Barta's bound for the Heisenberg model on a rhombic dodecahedron

For 14 spins 1/2, H = Σ Sᵢ·Sⱼ over 24 bonds: the path 1–2–…–13, 1–4, 1–6, 2–7, 2–13, 3–12, 4–11, 5–10, 6–9, 8–13, 8–14, 10–14, 12–14. Bound the lowest energy E with total Sᶻ = 1, and the step from E to the lowest energy with Sᶻ = 2.

Bounds are rounded outwards (lower ones down, upper ones up) unless marked “about”. Errors and the step's range come from the printed bounds.

Rotating the sublattice {2,4,6,8,10,12} by π about z (Marshall) makes every exchange element −1/2, so E ≥ min Hψ/ψ for any ψ > 0 on the 3003 configurations with 6 spins down. By Lieb–Mattis the ground state has spin (8 − 6)/2 = 1, so E is its energy. If a counts antiparallel bonds, ψ = 1 has Hψ/ψ = 6 − a. As a is at most 24 and averages 24×2×6×8/(14×13) = 1152/91, −18 ≤ E ≤ −6.659.

Take ψ = tᵃ with t = 1.29. Exchanging an antiparallel bond's spins adds −½t^(the change in a) to the diagonal energy. The worst configuration at each a:
a | configurations | down spins of the worst | Hψ/ψ
24 | 1 | {2,4,6,8,10,12} | −6 − ½(24t⁻⁵) ≥ −9.360
19 | 24 | {2,3,4,6,8,10} | −3.5 − ½(t⁵ + 2t⁻¹ + 8t⁻³ + 8t⁻⁵) ≥ −9.045
18 | 40 | {2,3,6,8,10,11} | −3 − ½(4t + 4t⁻¹ + 6t⁻³ + 4t⁻⁵) ≥ −9.088
17 | 72 | {2,3,5,6,8,11} | −2.5 − ½(2t + 9t⁻¹ + 5t⁻³ + t⁻⁵) ≥ −8.583
16 | 168 | {2,3,5,6,8,10} | −2 − ½(2t³ + 2t + 4t⁻¹ + 6t⁻³ + 2t⁻⁵) ≥ −8.665
15 | 272 | {1,2,3,5,8,10} | −1.5 − ½(t³ + 5t + 5t⁻¹ + 4t⁻³) ≥ −8.668
14 | 396 | {2,3,4,8,9,10} | −1 − ½(2t⁵ + 12t⁻¹) ≥ −9.224
13 | 552 | {2,3,4,5,8,9} | −0.5 − ½(t⁵ + t³ + 6t + 5t⁻¹) ≥ −9.168
12 | 618 | {3,4,7,8,9,11} | −½(4t³ + 8t) ≥ −9.454
11 | 432 | {1,2,3,4,8,9} | 0.5 − ½(t⁵ + 4t³ + 4t + 2t⁻¹) ≥ −8.935
10 | 204 | {3,5…9} | 1 − ½(t⁵ + 4t³ + 3t + 2t⁻¹) ≥ −7.790
9 | 128 | {2…7} | 1.5 − ½(3t⁵ + 3t³ + 3t⁻¹) ≥ −8.242
8 | 72 | {1,3,4,5,6,9} | 2 − ½(2t⁵ + 4t³ + 2t) ≥ −7.156
7 | 24 | {1…6} | 2.5 − ½(3t⁵ + 2t³ + 2t) ≥ −6.296
So E ≥ −9.454. Raising t worsens the row a = 12, and lowering it a = 24. Numerically, those values of a hold 2.3% and 25% of the true state's weight.

For comparison, H is the sum of the stars of 4 bonds around {2,4,6,8,10,12}, with the minima −(4 + 2)/4, so E ≥ −6×1.5 = −9.

The eigenvector certifies −8.55365 ≤ E ≤ −8.55364. Barta's and Rayleigh's bounds, each optimized, with parameters counted after symmetry and errors relative to that upper end:
  tᵃ (1 parameter): −9.405 (10%) and −8.249 (3.6%)
  a factor per bond and site (2 parameters): −9.263 (8.3%) and −8.351 (2.4%)
  + pairs at distance 2 (5 parameters): −9.263 (8.3%) and −8.427 (1.5%)
  + all pairs (6 parameters): −8.975 (4.9%) and −8.445 (1.3%)
Rayleigh's best t is about 1.369, and at its unrounded value Barta's bound is about −10.6.

With 5 spins down, such functions give [−7.774, −7.358]. So by them alone the step lies between −7.774 + 8.445 = 0.671 and −7.358 + 8.975 = 1.617. That sector's eigenvector certifies [−7.38806, −7.38805], and the two eigenvectors narrow the difference to [1.16558, 1.1656].